Searching for the best lower bound from a fixed number of operators: 7 electrons in 5 orbitals of F···H···AlH₂ with H1 0.94 Å from F and 2.84 Å from Al

The reacting complex F···H···AlH₂, with H1 0.94 Å from F and 2.84 Å from Al, in a straight line. It lies in the yz plane. We keep 7 electrons in 5 atom-centred combinations of ROHF/6-31G* orbitals of the doublet, and freeze the other 18. They are 1 = s(H1), 2 = sp(F→H1), 3 = px(F), 4 = py(F), 5 = sp(Al).

Let a_p and b_p remove an up and a down electron from orbital p, and E_pq = a_p†a_q + b_p†b_q. Then H = Σ h_pq E_pq + ½ Σ (pq|rs) (E_pq E_rs − δ_qr E_ps) is defined by these rounded integrals, with h_pq = h_qp and (pq|rs) = (qp|rs) = (rs|pq). Any others are set to zero. That can drop small repulsion integrals. With that and the rounding, this H is only a model of the active space. Energies are in millihartree.
h11 = −3057, h22 = −5368, h33 = −4697, h44 = −4697, h55 = −1404, h12 = −441, h15 = −48, h25 = 28
(11|11) = 774, (11|22) = 565, (11|33) = 452, (11|44) = 452, (11|55) = 250, (22|22) = 1175, (22|33) = 885, (22|44) = 884, (22|55) = 188, (33|33) = 897, (33|44) = 808, (33|55) = 172, (44|44) = 897, (44|55) = 172, (55|55) = 380
(12|12) = 20, (13|13) = 8, (14|14) = 8, (15|15) = 4, (23|23) = 87, (24|24) = 87, (34|34) = 45
(11|12) = 46, (11|15) = −15, (11|25) = −11, (22|15) = −17, (22|25) = 5, (33|12) = −14, (33|15) = −8, (33|25) = 4, (44|12) = −14, (44|15) = −8, (44|25) = 4, (55|25) = 2
(12|15) = −4, (12|25) = −3, (13|23) = 5, (14|24) = 5, (23|35) = 3, (24|45) = 3

E₀ is the lowest energy of this finite-basis H for 7 electrons with total spin 1/2. ⟨H⟩ is linear in the moments γ_pq = ⟨E_pq⟩ and Γ(pq|rs) = ⟨E_pq E_rs⟩ − δ_qr γ_ps, the spin-free one- and two-electron reduced density matrices (RDMs). As H is real, we can take the state to be real, with γ_pq = γ_qp and Γ(pq|rs) = Γ(rs|pq) = Γ(qp|sr). Minimizing ⟨H⟩ over all values of the moments that meet a chosen set of necessary conditions is a semidefinite program, and gives a lower bound (the variational 2-RDM method, or bootstrap).

Our operators are the excitations E_pq, the triplet excitations M_pq = √6 b_p†a_q, the singlet pairs S_pq = b_q a_p + b_p a_q, the triplet pairs T_pq = √6 a_q a_p, the hole pairs S† and T†, and c_p = √2 a_p and c†. The square roots only clear fractions. Averaging a state over all directions of its spin leaves γ and Γ unchanged, so we always do so, for trial states too. Then γ and Γ determine the averages of our operators' products. Normal ordering gives
⟨M_pq†M_rs⟩ = 3δ_pr γ_qs − Γ(qp|rs) − 2Γ(qs|rp)
⟨S_pq†S_rs⟩ = Γ(pr|qs) + Γ(ps|qr)
⟨T_pq†T_rs⟩ = Γ(pr|qs) − Γ(ps|qr)
For holes, add 2δ_pq w_rs + 2δ_rs w_pq − δ_ps w_rq − δ_rq w_ps to each Γ(pq|rs), where w = δ − γ.

The N-representability conditions that we impose are:
- Sum rules, two for the number of electrons and one for the total spin: Σ γ_pp = 7, Σ_r Γ(pq|rr) = 6γ_pq and Σ Γ(pq|qp) = −12.
- Box bounds: 0 ≤ γ_pp ≤ 2, 0 ≤ Γ(pp|qq) ≤ 4, and any other γ is within ±1 and Γ within ±2.
- ⟨A†A⟩ ≥ 0 for each single operator A above.
- The square O†O has ⟨O†O⟩ ≥ 0 for every real combination O of the operators in a chosen basis, so that their moment matrix ⟨A†B⟩ is positive semidefinite. It has a block for each type of operator, and the constant 1 counts as type E. Complete blocks give the P (S, T), Q (S†, T†) and G (E, M) conditions.

This H is small enough to diagonalize, so we do that first. To make a trial state, we take the main kets of the exact lowest state, and optimize and round their amplitudes. This trial state, which we don't normalize, gives an upper bound. In its kets, pq creates the singlet pair a_p†b_q† + a_q†b_p†, pp creates a_p†b_p†, and a lone p creates a_p†.
ψ = 200|22 33 44 5⟩ + 142|12 33 44 5⟩ + 66|11 33 44 5⟩ + 45|22 33 44 1⟩ − 30|11 33 44 2⟩ − 6|33 44 55 2⟩ − 4|11 22 33 5⟩ − 4|11 22 44 5⟩ − 3|33 44 55 1⟩
Its energy is U ≈ −17763.643, and its correlation energy, counted from the determinant of its most occupied natural orbitals, is 15.7. The orbitals hold 0.60, 1.43, 2.00, 2.00 and 0.97 electrons. By the gap we mean U minus the lower bound, and by a gain or loss a rise or fall of the lower bound. We also solve with complete blocks beforehand, and use that bound and E₀ to judge our progress and decide when to stop.

We start with the operators that act only within orbitals {1, 2}, {3, 4} or {5}:
Complete blocks: c, c†
Block E: 1, E11, E12, E21, E22, E33, E34, E43, E44, E55
Block M: M11, M12, M21, M22, M33, M34, M43, M44, M55
Block S: S11, S12, S22, S33, S34, S44, S55
Block S†: S11†, S12†, S22†, S33†, S34†, S44†, S55†
Block T: T12, T34
Block T†: T12†, T34†
The bound is then −18054.0.

We may add 10 operators, and want the smallest gap. We first choose them greedily. At each step we look for single operators or small groups that would rule out the current minimizer, and shortlist them, mainly by cheap estimates that use ψ. We try each candidate by solving again, and keep the one that raises the bound most per operator. Those that we show or work through are picked afterwards: the winner, and a sample that favours large gains and violations. Choices are made before rounding, and ties or very near ties are broken arbitrarily. Gains, losses and computed bounds follow from the rounded gaps, so a very small gain or loss shows as zero. Moments, matrix entries, weights and other diagnostics are each rounded from unrounded values, so they can disagree in the last digits, or show as zero when small. Numbers are computed in floating point unless they are called proved. Proved bounds are rounded outwards, and the windows between them come from the printed numbers, as do percentages. By the minimizer we mean the optimal moments, taken near their analytic centre if they aren't unique.

The dual solution is a certificate: it writes ⟨H⟩ as the bound plus nonnegative terms, such as weighted squares. A term's slack is its value in ψ, so the slacks add up to the gap and show where the bound, or ψ, falls short. In a tight certificate, an operator's square can therefore have a large weight only if the operator nearly annihilates ψ. A certificate's split into squares isn't unique, so squares that we quote in different places can come from different splits. In tables, O combines the new operators, and perhaps some already in the basis, so that its square has a negative average at the minimizer.

Step 1. The gap is 290.4. We try 19 candidates, and show 7.
Terms with most slack, taking at most one from each block: 30(2 − Γ(11|25)) has 63; 16(2 + Γ(15|55)) has 32; 18(2 − Γ(15|22)) has 31.
The off-diagonal moments that lower the minimizer's energy most, relative to ψ, are Γ(15|22) = 2 (0.26 in ψ; coefficient −34 in ⟨H⟩, counting every term with this moment), Γ(11|15) = 2 (0.05 in ψ; coefficient −30 in ⟨H⟩), Γ(11|25) = 2 (−0.11 in ψ; coefficient −22 in ⟨H⟩) and Γ(22|25) = −2 (−0.06 in ψ; coefficient 10 in ⟨H⟩).
add | O | ⟨O†O⟩ | in ψ | gain
E51 | E51 − 0.7 E21 + 0.7 E55 | −4.7 | 0.46 | 110.5
M25 | M25 + 0.7 M21 − 0.7 M22 | −15 | 1.4 | 104.9
M51 | M51 + 0.7 M11 + 0.7 M22 | −16 | 1.0 | 151.3
S15 | S15 + S55 | −7.7 | 0.33 | 95.3
S25 | S25 − 0.8 S12 + 0.7 S22 | −11 | 0.5 | 66.9
S15† | S55† + 0.9 S15† | −7.8 | 0.16 | 103.7
T24†, T45† | T24† + T45† | −2.0 | <0.01 | 0.0
We keep M51, which moves an electron from s(H1) to sp(Al) and flips its spin.

Step 2. The gap is 139.1. We try 22 candidates, and show 11.
Slack in each block or other part of the certificate, leaving out any that rounds to zero: box bounds 114, E 5, M 8, S† 4, c 7, c† 1.
(a) The minimizer has Γ(25|55) = 2 (0.02 in ψ; coefficient 4 in ⟨H⟩), Γ(22|55) = 1.38, Γ(25|52) = −0.67 and Γ(55|55) = 0. For O = S55 − 0.9 S25,
⟨O†O⟩ = 2Γ(55|55) + 0.81[Γ(22|55) + Γ(25|52)] − 3.6Γ(25|55) = 0.00 + 0.58 − 7.20 = −6.62, against 0.49 in ψ.
Adding S25 would constrain Γ(15|22), Γ(23|53), Γ(24|54), Γ(25|55) and Γ(22|25), whose box-bound terms have slack 26 + 12 + 12 + 8 + 4 = 62. It gains 35.5.
(b) The minimizer has Γ(15|22) = 2 (0.26 in ψ; coefficient −34 in ⟨H⟩) and Γ(12|25) = −0.92 (−0.19 in ψ; coefficient −6 in ⟨H⟩). For A = T12† and B = T25†,
⟨A†A⟩ = 6 − 3γ11 − 3γ22 + Γ(11|22) − Γ(12|21) = 0
⟨A†B⟩ = 3γ15 + Γ(12|25) − Γ(15|22) = −2.05, ⟨B†B⟩ = 6 − 3γ22 − 3γ55 + Γ(22|55) − Γ(25|52) = 0.91
So O = A + 0.8B has ⟨O†O⟩ = −2.7, against 0.62 in ψ.
Adding T25† would constrain Γ(15|22), whose box-bound term has slack 26. It gains 17.7.
(c) The minimizer has Γ(22|25) = −2 (−0.06 in ψ; coefficient 10 in ⟨H⟩), γ22 = 1.38, γ25 = 0.04, γ55 = 1.00 and Γ(22|22) = 0.85. For O = M25 − 0.7 M22 + 0.6 M55,
⟨O†O⟩ = [3γ55 − 2Γ(22|55) − Γ(25|52)] + 0.49[3γ22 − 3Γ(22|22)] + 0.36[3γ55 − 3Γ(55|55)] − 1.4[3γ25 − 3Γ(22|25)] − 3.6Γ(25|55) + 0.84[Γ(22|55) + 2Γ(25|52)] = 0.91 + 0.78 + 1.08 − 8.57 − 7.20 + 0.03 = −12.97, against 2.6 in ψ.
Adding M25 would constrain Γ(15|22), Γ(12|51), Γ(23|35), Γ(24|45) and 3 more, whose box-bound terms have slack 26 + 15 + 12 + 12 + 24 = 89. It gains 76.9.
Gains from other candidates: E25 → 30.8; E42, E45 and E54 → 23.1; E42 and E54 → 11.3; E51 → 42.1; M52 → 72.8; S25† → 54.5; T15 → 13.2; T25 → 23.6.
We keep M25, which moves an electron from sp(Al) to sp(F→H1) and flips its spin.

Steps 3 to 7, showing only what we keep:
step | gap | add | O | ⟨O†O⟩ | in ψ | gain
3 | 62.2 | S25† | S25† + S44† | −7.7 | 0.29 | 28.0
4 | 34.2 | E15 | E55 + 0.6 E15 − 0.6 E44 | −0.49 | 0.11 | 19.7
5 | 14.53 | M15 | M11 − 0.8 M12 − 0.8 M15 − 0.8 M25 | −1.2 | 0.05 | 9.86
6 | 4.67 | S15 | S55 − 0.6 S15 | −0.25 | 0.074 | 3.81
7 | 0.856 | S15† | S33† + 0.6 S25† + 0.5 S15† | −0.17 | 0.016 | 0.460

With 7 operators added, the bound is −17764.039 and the gap is 0.396. We stop here, because the gap is already small enough. From now on we allow only 7 operators, instead of 10.

Later choices can make earlier ones redundant, so we next try swaps. We take out each of the added operators in turn, try up to 20 likely others in its place, and list the best of them. For up to seven rounds we make the best swap, unless it gains very little. After the first round, a table may show only the best swap and a random sample of the others.

Swap 1. The gap is 0.396.
Slack by part: single operators 0.006, E 0.063, M 0.135, S 0.143, S† 0.049.
take out | gap without it | put in | gap then
E15 | 0.523 | S25 | 0.378
M15 | 9.92 | S25 | 0.828
M25 | 25.44 | M52 | 0.470
M51 | 0.546 | T15† | 0.395
S15 | 4.32 | E51 | 1.676
S15† | 0.856 | S25 | 0.554
S25† | 24.63 | S25 | 1.892
Without E15, the minimizer has Γ(25|55) = 0.002 (0.019 in ψ; coefficient 4 in ⟨H⟩), Γ(15|52) = −0.401 (−0.431 in ψ; coefficient 0 in ⟨H⟩), Γ(15|55) = 0.016 (0.012 in ψ; coefficient 0 in ⟨H⟩), Γ(11|55) = 0.564, Γ(12|55) = 0.861, Γ(15|51) = −0.250, Γ(22|55) = 1.38, Γ(25|52) = −0.72 and Γ(55|55) = 0.002. For O = S15 − S55 − 0.7 S25,
⟨O†O⟩ = [Γ(11|55) + Γ(15|51)] + 2Γ(55|55) + 0.49[Γ(22|55) + Γ(25|52)] − 4Γ(15|55) − 1.4[Γ(12|55) + Γ(15|52)] + 2.8Γ(25|55) = 0.314 + 0.004 + 0.323 − 0.064 − 0.644 + 0.006 = −0.061, against 0.019 in ψ.
We swap E15 for S25.

Swap 2. The gap is 0.378.
Terms with most slack: the square of S11 − S12 + 0.38 S22 − 0.15 S55 + … with weight 127 has 0.11; the square of M11 − 0.79 M12 + 0.43 M21 − 0.31 M22 + … with weight 51 has 0.11; the square of E11 + 0.62 E55 + 0.6 E21 − 1.84 + … with weight 66 has 0.05.
take out | gap without it | put in | gap then
M15 | 1.993 | T25 | 0.793
M25 | 25.34 | M52 | 0.448
M51 | 0.570 | M52 | 0.387
S15 | 10.61 | M52 | 1.587
S25 | 0.523 | E15 | 0.396
S15† | 5.17 | E15 | 0.554
S25† | 2.679 | M52 | 0.973
These swaps would gain very little, if anything, so we stop.

A greedy search favours the blocks that it has already opened. So for each block that lacks more than 5 operators at the start, we also try filling it first, and using the others only once it stops gaining. In both stages we undo any last steps that gain little per operator. These are the operators picked, with the gap after each:
Block E first: E15 → 171.2; E25 → 83.8; E51 → 64.8; E52 → 52.6; E24, E42 and E45 → 28.27.
Block M first: M51 → 139.1; M25 → 62.2; M15 → 42.8; M52 → 30.1; M24 and M45 → 18.44; S25† → 5.03.
Block S first: S15 → 195.1; S25 → 127.6; S23 and S35 → 121.9; S24 and S45 → 104.9; E15 → 35.7.
Block S† first: S15† → 186.7; S25† → 113.0; S23† and S35† → 102.1; S24† and S45† → 77.8; E51 → 15.12.
Block T first: we find no operator or small group in it that is worth adding.
Block T† first: T25† → 285.2; M51 → 121.4; M52 → 55.5; S25 → 17.80; M25 → 7.67; S25† → 5.26; M15 → 2.523.
We also try a beam search, with a tighter shortlist. It extends each basis by only its most promising candidates, and keeps the best four such bases of each size, counting those with equal gaps as one. It ends with the same operators as the greedy search.

We can also work downwards, by completing blocks and then repeatedly dropping the new operators that the certificate needs least, until few enough are left:
blocks completed | new operators | gap with them all | left after pruning | gap
all | 64 | 0.168 | E15, E51, M15, M31, M35, M51, M52 | 25.84
We also try completing block E, block M, block S, block S†, block T or block T†, but even that doesn't beat the greedy choice, so we don't prune them.

The best choice that we kept is M15, M25, M51, S15, S25, S15† and S25†, with a gap of 0.378 against the greedy 0.396. It has 6 operators in common with the greedy choice.

Completing every block, which gives all of P, Q and G, would leave a gap of 0.168. Adding the T1 and T2 conditions as well, ⟨O†O + OO†⟩ ≥ 0 for every cubic O, would leave 0.084.

The sum-of-squares certificate for the conditions that we chose, rounded to rational numbers and verified in exact arithmetic, proves E₀ ≥ −17764.021. These are some of its main squares:
weight | operator | slack
295 | S22† − 0.2 S11† + 0.18 S12† + 0.07 S33† + … | 0.002
169 | S12† + 0.71 S11† − 0.13 S55† − 0.1 S25† + … | 0.040
149 | S11 − 0.85 S12 + 0.27 S22 − 0.19 S15 + … | 0.097
130 | M11 + 0.5 M22 − 0.31 M12 − 0.21 M15 + … | 0.064
60 | S55 + 0.55 S12 − 0.39 S22 − 0.24 S15 + … | 0.041
57 | M22 + 0.59 M12 − 0.38 M21 − 0.29 M44 + … | 0.078
The operator S12† + 1.6 S22† puts an electron into the bonding combination of s(H1) and sp(F→H1), φ1 + 1.6φ2 (where φ_p is orbital p), which already holds 1.99 electrons. So its square averages to only 0.061 in ψ, against 0.92 for S12† alone.
The operator S12† + 0.6 S11† puts an electron into the bonding combination of sp(F→H1) and s(H1), φ2 + 0.6φ1, which already holds 1.99 electrons. So its square averages to only 0.023 in ψ, against 0.92 for S12† alone.
The operator S11 − 0.6 S12 takes an electron from the antibonding combination of s(H1) and sp(F→H1), φ1 − 0.6φ2, which holds only 0.05 electrons. So its square averages to only 0.035 in ψ, against 0.24 for S11 alone.

With the trial state, we have proved −17764.021 ≤ E₀ ≤ −17763.642, a window of 0.379, or 2.4% of ψ's correlation energy. Our earlier diagonalization gave E₀ ≈ −17763.727, so the lower bound is off by 0.294 and the upper by 0.085.